Anticommuting sets for the Ising model in a tilted field on an infinite stub chain

Each site has a spin ½ with Pauli matrices X, Y, Z, and a string is a product of these. H is the sum of h over all shifts of the site numbers by multiples of 3. Enclose the ground-state energy per cell, e₀, for
  (a) h = Z₁Z₂ + Z₁Z₃ + Z₃Z₄ − 5X₁ − 5X₂ − 5X₃ − Z₁ − Z₂ − Z₃
  (b) h = Z₁Z₂ + Z₁Z₃ + Z₃Z₄ − 5X₁ − 2X₂ − 2X₃ − Z₁ − Z₂ − Z₃
  (c) h = −3Z₁Z₂ − Z₁Z₃ − 2Z₃Z₄ − 5X₁ − 3X₂ − 5X₃ − Z₁ − 2Z₂ − Z₃

Bounds are rounded outwards (lower ones down, upper ones up). Percentages come from the rounded numbers as printed.

(a) Giving each term its own lowest eigenvalue, e₀ ≥ −21. After averaging the state over shifts, a string and its shifts have the same mean. These terms anticommute:
  Z₁Z₂ with X₁, X₂
  Z₁Z₃ with X₁, X₃
  Z₃Z₄ with X₃, X₄
  X₁ with Z₁
  X₂ with Z₂
  X₃ with Z₃
A sum Σ aP of mutually anticommuting strings squares to Σ a², so it is at least −√(Σ a²). Splitting the terms into such groups,
  −5X₁ − Z₁ ≥ −√(25 + 1) = −√26
  −5X₂ − Z₂ ≥ −√(25 + 1) = −√26
  −5X₃ − Z₃ ≥ −√(25 + 1) = −√26
  Z₁Z₂ + Z₁Z₃ + Z₃Z₄ ≥ −3 (term by term)
and e₀ ≥ −3 − 3√26 ≥ −18.2971.

Putting a = ⟨P⟩ gives Σ⟨P⟩² ≤ 1 on any such set. These inequalities can be added with weights, even where the sets overlap. The weighted sets
  1 × {X₁, Z₁}
  1 × {X₂, Z₂}
  1 × {Z₁Z₂, X₂}
  1 × {X₃, Z₃}
  1 × {Z₁Z₃, X₁}
  1 × {Z₃Z₄, X₃}
add up to ⟨Z₁Z₂⟩² + ⟨Z₁Z₃⟩² + ⟨Z₃Z₄⟩² + 2⟨X₁⟩² + 2⟨X₂⟩² + 2⟨X₃⟩² + ⟨Z₁⟩² + ⟨Z₂⟩² + ⟨Z₃⟩² ≤ 6. By Cauchy–Schwarz, with each squared coupling divided by its coefficient in that sum,
  ⟨h⟩² ≤ 6·(1 + 1 + 1 + 25/2 + 25/2 + 25/2 + 1 + 1 + 1) = 261,
so e₀ ≥ −3√29 ≥ −16.1555.

For an upper bound, take the state (unnormalized, with Z = 1 on ↑), repeated every three sites:
  7|↑↑↑⟩ + 6|↑↑↓⟩ + 7|↑↓↑⟩ + 5|↑↓↓⟩ + 6|↓↑↑⟩ + 6|↓↑↓⟩ + 5|↓↓↑⟩ + 4|↓↓↓⟩ on sites 3, 4 and 5, with ⟨X₃⟩ = ⟨X₄⟩ = ⟨X₅⟩ = 133/136, ⟨Z₃⟩ = ⟨Z₅⟩ = 23/136, ⟨Z₄⟩ = 21/136, ⟨Z₃Z₄⟩ = ⟨Z₄Z₅⟩ = −5/68
A term's mean is the product of its parts' means in the blocks. This gives ⟨h⟩ = −5/68 + (21/136)·(23/136) − 5/68 − 5·(133/136) − 5·(133/136) − 5·(133/136) − 21/136 − 23/136 − 23/136 ≤ −15.2827.

Hence −16.1555 ≤ e₀ ≤ −15.2827, a gap of 5.7% of the trial energy's depth below the spectrum's mean (at 0). A ring of 12 sites gives −15.362 (uncertified).

(b) Term by term, e₀ ≥ −15. Grouping the terms,
  −5X₁ − Z₁ ≥ −√(25 + 1) = −√26
  −2X₂ − Z₂ ≥ −√(4 + 1) = −√5
  −2X₃ − Z₃ ≥ −√(4 + 1) = −√5
  Z₁Z₂ + Z₁Z₃ + Z₃Z₄ ≥ −3 (term by term)
and e₀ ≥ −3 − 2√5 − √26 ≥ −12.5712.

The weighted sets
  3 × {X₁, Z₁}
  3 × {X₂, Z₂}
  2 × {Z₁Z₂, X₁}
  1 × {Z₁Z₂, X₂}
  3 × {X₃, Z₃}
  3 × {Z₁Z₃, X₁}
  1 × {Z₃Z₄, X₃}
  2 × {Z₃Z₄, X₄}
add up to 3⟨Z₁Z₂⟩² + 3⟨Z₁Z₃⟩² + 3⟨Z₃Z₄⟩² + 10⟨X₁⟩² + 4⟨X₂⟩² + 4⟨X₃⟩² + 3⟨Z₁⟩² + 3⟨Z₂⟩² + 3⟨Z₃⟩² ≤ 18. By Cauchy–Schwarz,
  ⟨h⟩² ≤ 18·(1/3 + 1/3 + 1/3 + 25/10 + 4/4 + 4/4 + 1/3 + 1/3 + 1/3) = 117,
so e₀ ≥ −3√13 ≥ −10.8167.

For an upper bound, take the state, repeated every three sites:
  6|↑↑↑⟩ + 4|↑↑↓⟩ + 7|↑↓↑⟩ + 4|↑↓↓⟩ + 4|↓↑↑⟩ + 3|↓↑↓⟩ + 4|↓↓↑⟩ + 2|↓↓↓⟩ on sites 3, 4 and 5, with ⟨X₃⟩ = ⟨X₅⟩ = 8/9, ⟨Z₃⟩ = ⟨Z₅⟩ = 4/9, ⟨X₄⟩ = 80/81, ⟨Z₄⟩ = −4/81, ⟨Z₃Z₄⟩ = ⟨Z₄Z₅⟩ = −1/9
This gives ⟨h⟩ = −1/9 + (−4/81)·(4/9) − 1/9 − 5·(80/81) − 2·(8/9) − 2·(8/9) + 4/81 − 4/9 − 4/9 = −6982/729 ≤ −9.5775.

Hence −10.8167 ≤ e₀ ≤ −9.5775, a gap of 13% of the trial energy's depth below the spectrum's mean (at 0). A ring of 12 sites gives −9.652.

(c) Term by term, e₀ ≥ −23. Grouping the terms,
  −5X₁ − 3Z₁Z₂ ≥ −√(25 + 9) = −√34
  −3X₂ − 2Z₂ ≥ −√(9 + 4) = −√13
  −5X₃ − 2Z₃Z₄ ≥ −√(25 + 4) = −√29
  −Z₁ − Z₃ − Z₁Z₃ ≥ −3 (term by term)
and e₀ ≥ −3 − √13 − √29 − √34 ≥ −17.8217.

The weighted sets
  1 × {X₁, Z₁}
  2 × {X₂, Z₂}
  3 × {Z₁Z₂, X₁}
  1 × {X₃, Z₃}
  1 × {Z₁Z₃, X₃}
  2 × {Z₃Z₄, X₃}
add up to 3⟨Z₁Z₂⟩² + ⟨Z₁Z₃⟩² + 2⟨Z₃Z₄⟩² + 4⟨X₁⟩² + 2⟨X₂⟩² + 4⟨X₃⟩² + ⟨Z₁⟩² + 2⟨Z₂⟩² + ⟨Z₃⟩² ≤ 10. By Cauchy–Schwarz,
  ⟨h⟩² ≤ 10·(9/3 + 1 + 4/2 + 25/4 + 9/2 + 25/4 + 1 + 4/2 + 1) = 270,
so e₀ ≥ −3√30 ≥ −16.4317.

For an upper bound, take these blocks side by side, repeated every three sites:
  7|↑↑⟩ + 2|↑↓⟩ + 3|↓↑⟩ + 2|↓↓⟩ on sites 1 and 2, with ⟨X₁⟩ = ⟨Z₂⟩ = 25/33, ⟨Z₁⟩ = ⟨X₂⟩ = ⟨Z₁Z₂⟩ = 20/33
  5|↑⟩ + 3|↓⟩ on site 3, with ⟨X₃⟩ = 15/17, ⟨Z₃⟩ = 8/17
This gives ⟨h⟩ = −3·(20/33) − (20/33)·(8/17) − 2·(8/17)·(20/33) − 5·(25/33) − 3·(20/33) − 5·(15/17) − 20/33 − 2·(25/33) − 8/17 = −2858/187 ≤ −15.2834.

Hence −16.4317 ≤ e₀ ≤ −15.2834, a gap of 7.5% of the trial energy's depth below the spectrum's mean (at 0). A ring of 12 sites gives −15.431.